Replacing the long-range repulsion in a 12-dot piece of the triangular lattice by a short-range lower bound

The dots, with one orbital each, lie on a triangular grid:

   1
 2   3   4   5   6   7
       8   9      10
    11  12

The 18 nearest-neighbour bonds are 1–2–…–7, 8–9, 11–12, 1–3, 3–8, 4–8, 4–9, 5–9, 6–10, 7–10, 8–11, 8–12 and 9–12. The Hamiltonian is H = −t Σ hᵢⱼ + U Σ nᵢ↑nᵢ↓ + Σ Vᵢⱼnᵢnⱼ, where hᵢⱼ = Σσ (c†ᵢσ cⱼσ + h.c.) hops along a bond. Here t = 1 and U = 6, so energies are in units of t. The last sum has each pair of dots once. At r spacings apart, Vᵢⱼ is 3/r rounded to 0.01.

E₀ is the lowest energy of this finite extended Hubbard model with four electrons. How much of the repulsion can a short-range model keep, while staying below it as an operator?

Bounds are rounded outwards (lower ones down, upper ones up), and the uniform repulsion W is rounded down. Errors come from the printed numbers.

Up to one-body terms the repulsion is ½Σᵢⱼ Vᵢⱼnᵢnⱼ, with Vᵢᵢ = U. Some of its rows are:
dot 1: 6.00, 3.00, 3.00, 1.73, 1.13, 0.83, 0.65, 1.50, 1.13, 0.69, 1.13, 1.00
dot 2: 3.00, 6.00, 3.00, 1.50, 1.00, 0.75, 0.60, 1.73, 1.13, 0.65, 1.50, 1.13
dot 3: 3.00, 3.00, 6.00, 3.00, 1.50, 1.00, 0.75, 3.00, 1.73, 0.83, 1.73, 1.50
dot 4: 1.73, 1.50, 3.00, 6.00, 3.00, 1.50, 1.00, 3.00, 3.00, 1.13, 1.50, 1.73
dot 5: 1.13, 1.00, 1.50, 3.00, 6.00, 3.00, 1.50, 1.73, 3.00, 1.73, 1.13, 1.50
dot 6: 0.83, 0.75, 1.00, 1.50, 3.00, 6.00, 3.00, 1.13, 1.73, 3.00, 0.87, 1.13

Put xᵢ = nᵢ − ρᵢ, with ρ = (0.45, 0.41, 0.24, 0.29, 0.2, 0.26, 0.44, 0.38, 0.35, 0.32, 0.29, 0.37) rounded from the density of H's numerical ground state and adjusted so that Σxᵢ = 0; all eigenvalues below are on such neutral vectors. If V − W is positive semidefinite on them, dropping ½x·(V − W)x can only lower the energy. This is Onsager's argument, and it leaves the repulsion W and a one-body potential. The simpler model's ground state, tried in the full H, also gives an upper bound. A uniform on-site W can be as large as V's least eigenvalue, 1.907, whose charge pattern is (0.07, 0.05, −0.21, −0.18, 0.48, −0.34, 0.09, 0.50, −0.46, 0.10, −0.27, 0.15). With W = 1.9, the dropped term's mean in H's numerical ground state is spread over V's eigenvectors as follows.

eigenvalue v | ⟨x²⟩ along it | ½(v − 1.9)⟨x²⟩
1.907 | 0.3016 | 0.001
2.010 | 0.2765 | 0.015
2.323 | 0.3436 | 0.073
2.659 | 0.2881 | 0.109
2.959 | 0.3858 | 0.204
2.999 | 0.3937 | 0.216
3.536 | 0.2750 | 0.225
3.963 | 0.2341 | 0.241
6.268 | 0.1709 | 0.373
8.058 | 0.0596 | 0.184
10.677 | 0.0372 | 0.163

A small semidefinite program then chooses, for each of three ranges, a W that is positive semidefinite on neutral vectors and makes that mean nearly least, and V − W ⪰ 0 is checked exactly after rounding. The longest-ranged W is not shown. The table has each entry where some W isn't 0.

dot or pair | V | W on-site | W up to one bond
1 | 6.00 | 3.02 | 4.48
2 | 6.00 | 2.66 | 4.16
3 | 6.00 | 1.86 | 3.90
4 | 6.00 | 1.94 | 3.13
5 | 6.00 | 1.65 | 3.80
6 | 6.00 | 2.06 | 3.32
7 | 6.00 | 2.88 | 3.77
8 | 6.00 | 1.86 | 3.64
9 | 6.00 | 1.48 | 3.28
10 | 6.00 | 2.98 | 3.27
11 | 6.00 | 2.24 | 4.06
12 | 6.00 | 2.61 | 4.50
1–2 | 3.00 | 0 | 1.49
1–3 | 3.00 | 0 | 1.32
2–3 | 3.00 | 0 | 1.15
3–4 | 3.00 | 0 | 0.92
3–8 | 3.00 | 0 | 0.91
4–5 | 3.00 | 0 | 0.78
4–8 | 3.00 | 0 | 0.82
4–9 | 3.00 | 0 | 0.63
5–6 | 3.00 | 0 | 1.06
5–9 | 3.00 | 0 | 0.87
6–7 | 3.00 | 0 | 0.73
6–10 | 3.00 | 0 | 0.46
7–10 | 3.00 | 0 | 0.62
8–9 | 3.00 | 0 | 0.82
8–11 | 3.00 | 0 | 1.01
8–12 | 3.00 | 0 | 1.18
9–12 | 3.00 | 0 | 1.13
11–12 | 3.00 | 0 | 1.53

Each interacting model's energy is certified by Cholesky factorization in every spin sector, in about 1.8 s. The best determinant found, with Sᶻ = 1, gives −1.561, which is 0.270 above the last row's upper bound. Errors are measured from that bound, as shares of this correlation energy.

W | largest eigenvalue of V − W | dropped term's mean in H's state | Σ⟨nᵢ↑nᵢ↓⟩ in the simpler model | E₀ ≥ | E₀ ≤ | lower bound's error
none (Hartree) | 10.68 | 4.433 | 0.44 | −7.643 | 0.061 | 2153%
uniform on-site | 8.78 | 1.804 | 0.27 | −4.393 | −0.624 | 949%
on-site | 8.23 | 1.269 | 0.23 | −3.693 | −0.695 | 690%
up to one bond | 5.11 | 0.387 | 0.13 | −2.299 | −1.604 | 173%
up to two bonds | 1.78 | 0.182 | 0.09 | −2.017 | −1.827 | 69%
all of V | 0.00 | 0.000 | 0.08 | −1.832 | −1.831 | –

A lower bound loses the dropped mean plus whatever the simpler model gains by relaxing: in the row “on-site”, 1.269 + 0.593 = 1.862. Cutting V off in the fluctuations x, while keeping the one-body potential, isn't safe. Taking U alone or U and the bonds' Vᵢⱼ as W leaves least eigenvalues of −4.09 and −4.66 in V − W, and gives energies of about 1.713 and −1.677, both above E₀.